Exactly solvable pieces for the SU(3) Heisenberg model on the bilayer triangular lattice, J = (1, 1)

SU(3) spins, each with three colours, sit on the infinite bilayer triangular lattice. Its 2D cell has two sites (A1, A2), and A1(1,0) is A1 shifted by (1,0) cells. Each cell's seven bonds form two symmetry classes:
class 1, J₁ = 1: A1–A1(1,0), A1–A1(0,1), A1–A1(1,−1), A2–A2(1,0), A2–A2(0,1), A2–A2(1,−1) (in a layer, making separate nets)
class 2, J₂ = 1: A1–A2 (rungs, making dimers)
H = Σ J Pᵢⱼ counts each bond once, and Pᵢⱼ swaps two sites' colours. Bound the ground-state energy per site, e.

Decimal bounds are rounded outwards (lower ones down, upper ones up). Gaps and percentages come from the printed numbers.

Let pₖ be the mean of ⟨P⟩ over class k. The classes have 3 and 1/2 bonds per site, so e = 3p₁ + (1/2)p₂. An operator inequality on a small piece, averaged over its symmetry copies, constrains p₁ and p₂ in any state. Minimizing e under such constraints gives a lower bound. A piece's sites are numbered as listed. The sum C of all swaps within a set equals Σ (column − row) over the boxes of its Young diagram, which has at most three rows, and subsets' diagrams combine by the Littlewood–Richardson rule. Diagrams are given by row lengths, in the order of the C terms.

Single bonds allow −1 ≤ p₁, p₂ ≤ 1, so e ≥ −7/2, with the optimum p = (−1, −1).

Stars.
(a) On the seven-arm star {A1, A2, A1(1,0), A1(−1,0), A1(0,1), A1(0,−1), A1(1,−1), A1(−1,1)}, P₁₂+P₁₃+P₁₄+P₁₅+P₁₆+P₁₇+P₁₈ = C(1…8) − C(2…8) has minimum −2, at [4,3,1] [4,3] (C = 4, 6), [5,2,1] [5,2] (C = 7, 9) and [6,1,1] [6,1] (C = 12, 14), and next −1. Its bonds 1–3, 1–4, 1–5, 1–6, 1–7, 1–8 (class 1) and 1–2 (class 2) give 6p₁ + p₂ ≥ −2, which the last optimum's −7 violates.
By (a), e = (1/2)(6p₁ + p₂) ≥ −1, now at p = (−1/3, 0).

Simplices gain nothing, as p = (−1/3, 0) still satisfies the one inequality kept for these pieces: 3p₁ ≥ −3, from equal weights on the triangle {A1, A1(1,0), A1(0,1)}.

Complete multipartite pieces.
(b) On the square {A1, A1(1,0), A1(0,1), A1(1,−1)} (opposite corners first), P₁₃+P₁₄+P₂₃+P₂₄ = C(1…4) − C(3,4) − C(1,2) has minimum −2, at [2,1,1] [2] [1,1] (C = −2, 1, −1) and [2,2] [2] [2] (C = 0, 1, 1), up to swapping like groups of sites, and next 0, for example at [2,1,1] [1,1] [1,1] (C = −2, −1, −1). Its four bonds of class 1 give 4p₁ ≥ −2, which the last optimum's −4/3 satisfies.
They gain nothing, as p = (−1/3, 0) still satisfies both inequalities kept for these pieces. The other is 2p₁ + 2p₂ ≥ −2, from equal weights on the square {A1, A2(1,0), A2, A1(1,0)} (opposite corners first).

Pieces with weighted inner bonds.
(c) On the 5-site piece {A1, A2, A1(1,0), A1(0,1), A1(1,−1)}, 2(P₃₄+P₃₅) + P₁₂+P₁₃+P₁₄+P₁₅ = C(1…5) − C(2…5) + 2C(3…5) − 2C(4,5) has minimum −4, at [2,2,1] [2,1,1] [1³] [1,1] (C = −2, −2, −3, −1), [2,2,1] [2,2] [2,1] [2] (C = −2, 0, 0, 1) and [3,1,1] [3,1] [2,1] [2] (C = 0, 2, 0, 1), and next −2. Its bonds 1–3, 1–4, 1–5, 3–4, 3–5 (class 1) and 1–2 (class 2), counted with their weights, give 7p₁ + p₂ ≥ −4, which the last optimum's −7/3 satisfies.
They gain nothing, as p = (−1/3, 0) still satisfies all 8 inequalities kept for these pieces. The others aren't listed here.

Trial states give upper bounds.
A group of n sites, antisymmetrized in n colours, has P = −1 inside. Between groups of n and m sites with s colours in common, ⟨P⟩ = s/(nm).
Colour {A1, A1(−1,0)} with 1,2, {A2} with 3, {A2(0,1), A2(0,2)} with 1,2 and {A1(0,2)} with 3, and repeat by (1,1) and (1,−2). Then p₁ = (2 × (−1) + 12 × 0 + 4 × 1/2)/18 = 0 and p₂ = (2 × 0 + 1/2)/3 = 1/6, so e ≤ 1/12 < 0.0834.
Colour {A1, A1(0,1), A1(−1,1)} with 1,2,3 and {A2, A2(1,0), A2(0,1)} with 1,2,3, and repeat by (1,1) and (1,−2). Then p₁ = (6 × (−1) + 12 × 1/3)/18 = −1/9 and p₂ = 1/3, so e ≤ −1/6 < −0.1666.
Random colours have e = 7/6, and the second state gains 4/3 on that.

Each row keeps the pieces above it, except in the last column. Gaps run from the exact fractions above to the −1/6 of the second state, relative to that gain.
pieces added | inequalities kept for these pieces (the strongest for each left side) | e ≥ | gap | e ≥ from these and single bonds
single bonds | 4 | −3.5000 | 250% | −3.5000
stars | 5 | −1.0000 | 63% | −1.0000
simplices | 1 | −1.0000 | 63% | −3.5000
complete multipartite pieces | 2 | −1.0000 | 63% | −1.7500
pieces with weighted inner bonds | 8 | −1.0000 | 63% | −1.7858
The last column also rests on:
  for complete multipartite pieces, e = (5/8)(4p₁) + (1/4)(2p₁ + 2p₂) ≥ −5/4 − 1/2 = −7/4
  for pieces with weighted inner bonds, e = (1/14)p₂ + (3/7)(7p₁ + p₂) ≥ −1/14 − 12/7 = −25/14
Of the inequalities kept in all rows together, eleven aren't printed above, as no bound in the table needs them.

So −1.0000 ≤ e ≤ −0.1666. With e ≤ −1/6, single bonds and the lettered inequalities force −0.500 ≤ p₁ ≤ 0.112.

Varying J₂ alone also uses:
  6p₁ ≥ −2, from equal weights on the six-arm star {A1, A1(1,0), A1(−1,0), A1(0,1), A1(0,−1), A1(1,−1), A1(−1,1)}
  2p₁ + 2p₂ ≥ −2, as above
The bound is then a broken line:
J₂ | optimal p | e ≥
0 to 1 | (−1/3, 0) | −1
1 to 2 | (−1/5, −4/5) | −3/5 − (2/5)J₂